Six-state clock model on the bcc lattice, with J₁ and J₃

The infinite bcc lattice consists of the integer points (x, y, z) with all three coordinates even or all odd, with metric R² = x² + y² + z². Each site has an angle φ that is a multiple of 60°, and H = Σ 2J cos(φᵢ − φⱼ), counting each pair once, with couplings labelled by symmetry class.

class | R² | example | pairs per site
1 | 3 | (0,0,0) to (1,1,1) | 4
3 | 8 | (0,0,0) to (2,2,0) | 6

Bound the ground-state energy per site, E₀, for (J₁, J₃) = (−2, 1) and (3, 1).

With spatial averages C = ⟨2cos(φᵢ − φⱼ)⟩, the energy per site is E = 4J₁C₁ + 6J₃C₃. An inequality that holds in every state of a small cluster can be averaged over all the cluster's symmetry images. That makes it a linear constraint on these moments in any configuration, periodic or not. Below, a, b, c, … are the values on a cluster's sites, in order, and brackets give the classes of their pairs. Each step adds a constraint that the last optimum violates, and minimizes E again. The steps were picked from a wider search, with the final certificate known.

For (−2, 1), E = −8C₁ + 6C₃. Term by term, E ≥ −28 at the moments (C₁, C₃) = (2, −2).
On the triangle a (0,0,0), b (2,2,0), c (1,1,1) [ac, bc in class 1; ab in 3], with [ab] for 2cos(a − b), 2[ab] − 3[ac] − 3[bc] ≥ −8 in all 6³ states, so L₁ = 4 − 3C₁ + C₃ ≥ 0. It was −4 at the last optimum; now linear programming gives E ≥ −52/3 at (2/3, −2).
On the equilateral triangle a (2,0,0), b (0,2,0), c (0,0,2) [all pairs in class 3], [ab] + [ac] + [bc] ≥ −3 in all 6³ states, so L₂ = 1 + C₃ ≥ 0. It was −1; now E ≥ −14 at (1, −1).
On the centred tetrahedron a (0,0,0), b (2,2,0), c (1,1,1), d (2,0,2), e (0,2,2), add these lines, whose means follow the arrows:
  −3([ac] + [bc] + [cd] + [ce]) → −12C₁
  2([ab] + [ad] + [ae] + [bd] + [be] + [de]) → 12C₃
Over 6⁵ states the least sum is −12, so L₃ = 1 − C₁ + C₃ ≥ 0. It was −1; now E ≥ −9 at (3/2, 1/2).
On the sites of L₃, add:
  −5([ac] + [bc] + [cd] + [ce]) → −20C₁
  2([ab] + [ad] + [ae] + [bd] + [be] + [de]) → 12C₃
Over 6⁵ states the least sum is −20, so L₄ = 5 − 5C₁ + 3C₃ ≥ 0. It was −1; now E ≥ −8 at (1, 0).
The certificate is E + 8 = 3L₃ + L₄, in which no term is negative. From above, a search of periodic cells suggests φ = 300° where x − z ≡ 0 mod 8; φ = 240° for 2; φ = 120° for 4; otherwise φ = 60° (4-site cell). Per cell 2cos(φᵢ − φⱼ) sums to 16 over 16 and 0 over 24 pairs, which matches the optimum, so E₀ = −8.
Relative to the ordering energy (a uniformly random configuration’s energy minus this one’s), 8, the gap went 250%, 117%, 75%, 13%, 0, and dropping one constraint reopens it to 15% (L₃) or 13% (L₄). For general couplings the multipliers are 6J₁ + 15J₃ on L₃ and −2J₁ − 3J₃ on L₄. Varying J₃ alone, the proof holds for 4/5 ≤ J₃ ≤ 4/3. Below 4/5 the structure is beaten by φ = 300° where x − z ≡ 0 mod 12; φ = 240° for 2; φ = 180° for 4; φ = 120° for 6; φ = 60° for 8; otherwise φ = 0° (6-site cell), with moments (3/2, 5/6).

For (3, 1), E = 12C₁ + 6C₃. With L₁ to L₄, E ≥ −30 at (−2, −1).
On the sites of L₁, 2[ab] + 3[ac] + 3[bc] ≥ −8 in all 6³ states, so L₅ = 4 + 3C₁ + C₃ ≥ 0. It was −3; now E ≥ −18 at (−1, −1).
On the sites of L₃, add:
  5([ac] + [bc] + [cd] + [ce]) → 20C₁
  2([ab] + [ad] + [ae] + [bd] + [be] + [de]) → 12C₃
Over 6⁵ states the least sum is −20, so L₆ = 5 + 5C₁ + 3C₃ ≥ 0. It was −3; now E ≥ −27/2 at (−7/4, 5/4).
On the sites of L₃, add:
  7([ac] + [bc] + [cd] + [ce]) → 28C₁
  2([ab] + [ad] + [ae] + [bd] + [be] + [de]) → 12C₃
Over 6⁵ states the least sum is −32, so L₇ = 8 + 7C₁ + 3C₃ ≥ 0. It was −1/2; now E ≥ −13 at (−3/2, 5/6).
The certificate is E + 13 = L₆ + L₇. Take φ = 300° where 5x − z ≡ 0 mod 12; φ = 240° for 10; φ = 180° for 8; φ = 120° for 6; φ = 60° for 4; otherwise φ = 0° (6-site cell). Per cell 2cos(φᵢ − φⱼ) sums to −36 over 24 and 30 over 36 pairs, which matches the optimum, so E₀ = −13.
Relative to the ordering energy, 13, the gap went 131%, 38%, 3.8%, 0, and dropping one constraint reopens it to 12% (L₆) or 3.8% (L₇). As C₁ = −3/2 − (1/2)L₆ + (1/2)L₇, any configuration within ε of E₀ has −3/2 − (1/2)ε ≤ C₁ ≤ −3/2 + (1/2)ε.

The searches whose results were kept took 0.2 s.